Is there a complete gap above band 1 of a hexagonal lattice with space group P6̄m2?

An atom in the infinite continuum has H = −∇² + V with

V = 0.8 cos z + 0.8 [sin x − sin y − sin(x − y)] cos z.

The coordinates are the phases bᵢ·r of the cell's reciprocal basis, so ∇² = ∂x² + ∂x∂y + ∂y² + 0.5∂z², with energies in units of ħ²b₁²/2m. Reciprocal vectors G = (h, j, l) have integer entries, and |G|² = h² + hj + j² + 0.5l². Bound Δ = min E₂(k) − max E₁(k), over the whole Brillouin zone of the primitive cell.

Bounds are rounded outwards (lower ones down, upper ones up), and squared distances are rounded up. Percentages and bounds on Δ come from the printed numbers, unless marked “before rounding” or “by slope”.

Term by term V ≥ −(0.8×1 + 0.8×3) = −3.2, and subdividing the cell proves V ≥ v = −2.88. Treated as separate oscillators (uncertified), the wells give Δ ≈ 1.3.

well at (in units of π) | per primitive cell | V | curvatures κ | quanta √(2κ) | lowest level
(2/3, 4/3, 1) | 1 | −2.88 | 1.04, 1.04, 1.44 | 1.44, 1.44, 1.70 | −0.59
(4/3, 2/3, 0) | 1 | −1.28 | 0.639, 1.04, 1.04 | 1.13, 1.44, 1.44 | 0.73

Symmetry and time reversal leave 1/24 of the zone, a polyhedron with corners Γ = (0, 0, 0), A = (0, 0, 1/2), M = (1/2, 0, 0), K = (1/3, 1/3, 0), L = (1/2, 0, 1/2) and H = (1/3, 1/3, 1/2), where |k|² ≤ 11/24. Plane waves up to a cutoff give upper bounds. On the rest H(k) ≥ d(G) = (|G| − |k|max)² − 2.88. If every d exceeds 0.2, subtracting Σ V|G⟩⟨G|V/(d − 0.2) over them (Schur) gives a lower matrix, whose levels below 0.2 are lower bounds at every k. Where a coarse search puts the edges, the two matrices give:

G² up to | waves | least d | E₁ at H | E₂ at M
2 | 23 | (√3 − 0.677)² − 2.88 ≈ −1.8 | ≤ −0.629, no lower bound | ≤ −0.074, no lower bound
4.5 | 73 | (√5 − 0.677)² − 2.88 ≈ −0.4 | ≤ −0.836, no lower bound | ≤ −0.157, no lower bound
7.5 | 157 | (√8 − 0.677)² − 2.88 ≈ 1.7 | [−0.889, −0.878] | [−0.1738, −0.1701]
11.5 | 273 | (√12 − 0.677)² − 2.88 ≈ 4.9 | [−0.88195, −0.88168] | [−0.171423, −0.171342]

With 273 waves, the symmetry points and corners show that Δ ≤ −0.171 + 0.882 = 0.711:

k | levels for V = 0 | E₁ | E₂
Γ | 0, 1/2 (×2) | [−0.921, −0.920] | [0.141, 0.142]
A | 1/8 (×2) | [−0.920, −0.919] | [0.125, 0.126]
M | 1/4 (×2) | [−0.887, −0.886] | [−0.172, −0.171]
K | 1/3 (×3) | [−0.883, −0.882] | [−0.164, −0.163]
L | 3/8 (×4) | [−0.887, −0.886] | [−0.164, −0.163]
H | 11/24 (×6) | [−0.882, −0.881] | [−0.160, −0.159]

In between, use that H(k) − |k|² is affine in k. Cut the domain into eight cells and freeze the lowest state of each centre. Its energy is at least E₁ and convex in k, so the corners prove E₁ ≤ −0.801:

corners (worst 6 cells) | top Ritz value there
(1/6, 1/6, 1/4), A, L, H | −0.877, −0.817, −0.832, −0.801
Γ, M, K, (1/6, 1/6, 1/4) | −0.818, −0.833, −0.801, −0.877
(1/4, 0, 1/4), A, L, (1/6, 1/6, 1/4) | −0.895, −0.858, −0.806, −0.882
Γ, M, (1/4, 0, 1/4), (1/6, 1/6, 1/4) | −0.859, −0.806, −0.895, −0.882
(1/6, 1/6, 1/4), M, K, H | −0.853, −0.833, −0.846, −0.814
(1/6, 1/6, 1/4), M, L, H | −0.855, −0.822, −0.852, −0.825

For E₂, cut the domain afresh, and in each cell add to the lower matrix a large multiple of the projector on the centre's lowest state. That has rank one, so the least eigenvalue μ is still at most E₂. For any point c, μ − |k − c|² is concave in k, so its least value at the corners bounds the whole cell. With rounded entries this gives E₂ ≥ −0.231:

corners (worst 6 cells) | μ there | c | squared distance to c | least difference
Γ, M, (1/4, 0, 1/4), (1/6, 1/6, 1/4) | 0.124, −0.231, −0.068, −0.092 | M | 0.250, 0, 0.094, 0.115 | −0.231
(1/6, 1/6, 1/4), M, L, H | −0.115, −0.177, −0.169, −0.178 | (0.42, 0.17, 0.25) | 0.066, 0.053, 0.053, 0.052 | −0.230
Γ, M, K, (1/6, 1/6, 1/4) | 0.086, −0.208, −0.206, −0.091 | (0.42, 0.16, 0) | 0.270, 0.020, 0.023, 0.094 | −0.229
(1/6, 1/6, 1/4), M, K, H | −0.123, −0.177, −0.172, −0.169 | (0.42, 0.16, 0.24) | 0.063, 0.048, 0.052, 0.057 | −0.226
(1/4, 0, 1/4), A, L, (1/6, 1/6, 1/4) | −0.068, 0.111, −0.224, −0.092 | L | 0.094, 0.250, 0, 0.115 | −0.224
(1/6, 1/6, 1/4), A, L, H | −0.092, 0.090, −0.201, −0.202 | (0.42, 0.17, 0.5) | 0.097, 0.277, 0.022, 0.021 | −0.223

Conversely, E₁ ≥ −0.88195 at H and E₂ ≤ −0.171342 at M, so Δ ≤ 0.710608. The slack is the distance to that, as a share of its size. Now bisect the worst cell repeatedly, each half keeping its parent's bound if that is better. Here the corner values and distances aren't rounded. For comparison, the last column uses only that √(E + 2.88) has slope at most 1 in k, with at least as many cells.

cells | max E₁ ≤ | min E₂ ≥ | Δ ≥ | slack | time | Δ ≥, by slope
3 + 3 | −0.745 | −0.249 | 0.496 | 30% | 0.5 s | −1.831
8 + 8 | −0.801 | −0.231 | 0.570 | 20% | 2.0 s | −1.267
40 + 40 | −0.847 | −0.191 | 0.656 | 7.7% | 11 s | −0.419
200 + 200 | −0.8754 | −0.1723 | 0.7031 | 1.1% | 50 s | 0.123
800 + 200 | −0.8806 | −0.1723 | 0.7083 | 0.32% | 76 s | 0.359

So 0.7083 ≤ Δ ≤ 0.710608, and the gap is complete. Before rounding, the cutoff's uncertainty in the two levels behind the upper bound makes up 15% of this interval. The cells that could still hold the edges are too spread out to locate them. The oscillator estimate is about 1.8 times the gap.

The same proof at other depths gives:

V scaled by | max E₁ | min E₂ | Δ
0.25 | [0.224, 0.226] | [0.193, 0.196] | [−0.033, −0.028]
0.5 | [−0.091, −0.086] | [0.140, 0.144] | [0.226, 0.235]
0.75 | [−0.465, −0.459] | [0.008, 0.009] | [0.467, 0.474]
1 | [−0.88195, −0.8806] | [−0.1723, −0.171342] | [0.7083, 0.710608]

The gap opens between 0.25 and 0.5 times this depth.